Is there a complete gap above band 1 of a hexagonal lattice with plane group p6?

An atom in the infinite continuum has H = −∇² + V with

V = −[cos x + cos y + cos(x − y)] − 0.5 [cos(3x − 2y) + cos(2x + y) + cos(x − 3y)] + 0.6 [cos 3x + cos 3y + cos(3x − 3y)].

The coordinates are the phases bᵢ·r of the cell's reciprocal basis, so ∇² = ∂x² + ∂x∂y + ∂y², with energies in units of ħ²b₁²/2m. Reciprocal vectors G = (h, j) have integer entries, and |G|² = h² + hj + j². Bound Δ = min E₂(k) − max E₁(k), over the whole Brillouin zone of the primitive cell.

Bounds are rounded outwards (lower ones down, upper ones up), and squared distances are rounded up. Percentages and bounds on Δ come from the printed numbers, unless marked “before rounding” or “by slope”.

Term by term V ≥ −(1×3 + 0.5×3 + 0.6×3) = −6.3, and subdividing the cell proves V ≥ v = −2.83. Treated as separate oscillators (uncertified), the wells give no gap above band 1, to the digits shown.

well at (in units of π) | per primitive cell | V | curvatures κ | quanta √(2κ) | lowest level
(0.20, 0.09) | 6 | −2.82 | 0.338, 2.07 | 0.822, 2.03 | −1.39
(0.81, 0.34) | 6 | −1.63 | 3.78, 10.5 | 2.75, 4.58 | 2.04

Symmetry and time reversal leave 1/6 of the zone, a triangle with corners Γ = (0, 0), K′ = (2/3, −1/3) and K = (1/3, 1/3), where |k|² ≤ 1/3. Plane waves up to a cutoff give upper bounds. On the rest H(k) ≥ d(G) = (|G| − |k|max)² − 2.83. If every d exceeds 0.1, subtracting Σ V|G⟩⟨G|V/(d − 0.1) over them (Schur) gives a lower matrix, whose levels below 0.1 are lower bounds at every k. Where a coarse search puts the edges, the two matrices give:

G² up to | waves | least d | E₁ at K′ | E₂ at M = (1/2, 0)
3 | 13 | (√4 − 0.577)² − 2.83 ≈ −0.8 | ≤ −1.31, no lower bound | ≤ 0.25, no lower bound
4 | 19 | (√7 − 0.577)² − 2.83 ≈ 1.4 | [−1.60, −1.43] | [−0.36, 0.06]
13 | 55 | (√16 − 0.577)² − 2.83 ≈ 8.9 | [−1.4707, −1.4669] | [−0.0604, −0.0559]
27 | 97 | (√28 − 0.577)² − 2.83 ≈ 19.4 | [−1.46929, −1.46923] | [−0.05875, −0.05857]

With 97 waves, the symmetry points and corners show that Δ ≤ −0.05 + 1.47 = 1.42:

k | levels for V = 0 | E₁ | E₂
Γ | 0, 1 (×6) | [−1.48, −1.47] | [0.02, 0.03]
M = (1/2, 0) | 1/4 (×2) | [−1.47, −1.46] | [−0.06, −0.05]
K′ | 1/3 (×3) | [−1.47, −1.46] | [−0.04, −0.03]

In between, use that H(k) − |k|² is affine in k. Cut the domain into six cells and freeze the lowest state of each centre. Its energy is at least E₁ and convex in k, so the corners prove E₁ ≤ −1.43:

corners | top Ritz value there
Γ, (1/3, −1/6), (1/6, 1/6) | −1.44, −1.44, −1.44
(1/6, 1/6), (1/3, −1/6), (1/3, 1/12) | −1.45, −1.44, −1.46
(1/6, 1/6), (1/3, 1/12), K | −1.45, −1.46, −1.43
(1/3, −1/6), (1/2, 0), (1/3, 1/12) | −1.44, −1.45, −1.46
(1/3, −1/6), K′, (1/2, 0) | −1.44, −1.44, −1.44
(1/3, 1/12), (1/2, 0), K | −1.46, −1.45, −1.43

For E₂, cut the domain afresh, and in each cell add to the lower matrix a large multiple of the projector on the centre's lowest state. That has rank one, so the least eigenvalue μ is still at most E₂. For any point c, μ − |k − c|² is concave in k, so its least value at the corners bounds the whole cell. With rounded entries this gives E₂ ≥ −0.10:

corners | μ there | c | squared distance to c | least difference
Γ, (1/3, −1/6), (1/6, 1/6) | −0.01, −0.05, −0.05 | (0.25, 0) | 0.07, 0.03, 0.03 | −0.08
(1/6, 1/6), (1/3, −1/6), (1/3, 1/12) | −0.03, −0.04, −0.06 | (0.33, 0) | 0.03, 0.03, 0.01 | −0.07
(1/6, 1/6), (1/3, 1/12), K | −0.05, −0.05, −0.07 | (0.27, 0.27) | 0.04, 0.03, 0.02 | −0.09
(1/3, −1/6), (1/2, 0), (1/3, 1/12) | −0.04, −0.08, −0.05 | (0.46, −0.04) | 0.05, 0.01, 0.02 | −0.09
(1/3, −1/6), K′, (1/2, 0) | −0.06, −0.07, −0.07 | (0.52, −0.17) | 0.04, 0.03, 0.03 | −0.10
(1/3, 1/12), (1/2, 0), K | −0.06, −0.07, −0.07 | (0.42, 0.17) | 0.03, 0.03, 0.03 | −0.10

Conversely, E₁ ≥ −1.46929 at K′ and E₂ ≤ −0.05857 at M = (1/2, 0), so Δ ≤ 1.41072. The slack is the distance to that, as a share of its size. Now bisect the worst cell repeatedly, each half keeping its parent's bound if that is better. Here the corner values and distances aren't rounded. For comparison, the last column uses only that √(E + 2.83) has slope at most 1 in k, with at least as many cells.

cells | max E₁ ≤ | min E₂ ≥ | Δ ≥ | slack | time | Δ ≥, by slope
1 + 1 | −1.35 | −0.24 | 1.11 | 21% | 8 ms | −0.47
6 + 6 | −1.438 | −0.090 | 1.348 | 4.4% | 60 ms | 0.43
24 + 24 | −1.461 | −0.062 | 1.399 | 0.83% | 0.3 s | 0.92
100 + 100 | −1.4675 | −0.0588 | 1.4087 | 0.14% | 1.1 s | 1.16
400 + 100 | −1.46913 | −0.05875 | 1.41038 | 0.024% | 2.1 s | 1.29

So 1.41038 ≤ Δ ≤ 1.41072, and the gap is complete. Before rounding, the cutoff's uncertainty in the two levels behind the upper bound makes up 68% of this interval. Discarding the cells whose bounds rule them out puts the minimum within 0.063 of M = (1/2, 0), up to symmetry.

The same proof at other depths gives:

V scaled by | max E₁ | min E₂ | Δ
0.25 | [0.00, 0.02] | [0.33, 0.34] | [0.31, 0.34]
0.5 | [−0.43, −0.42] | [0.31, 0.32] | [0.73, 0.75]
0.75 | [−0.93, −0.92] | [0.18, 0.19] | [1.10, 1.12]
1 | [−1.46929, −1.46913] | [−0.05875, −0.05857] | [1.41038, 1.41072]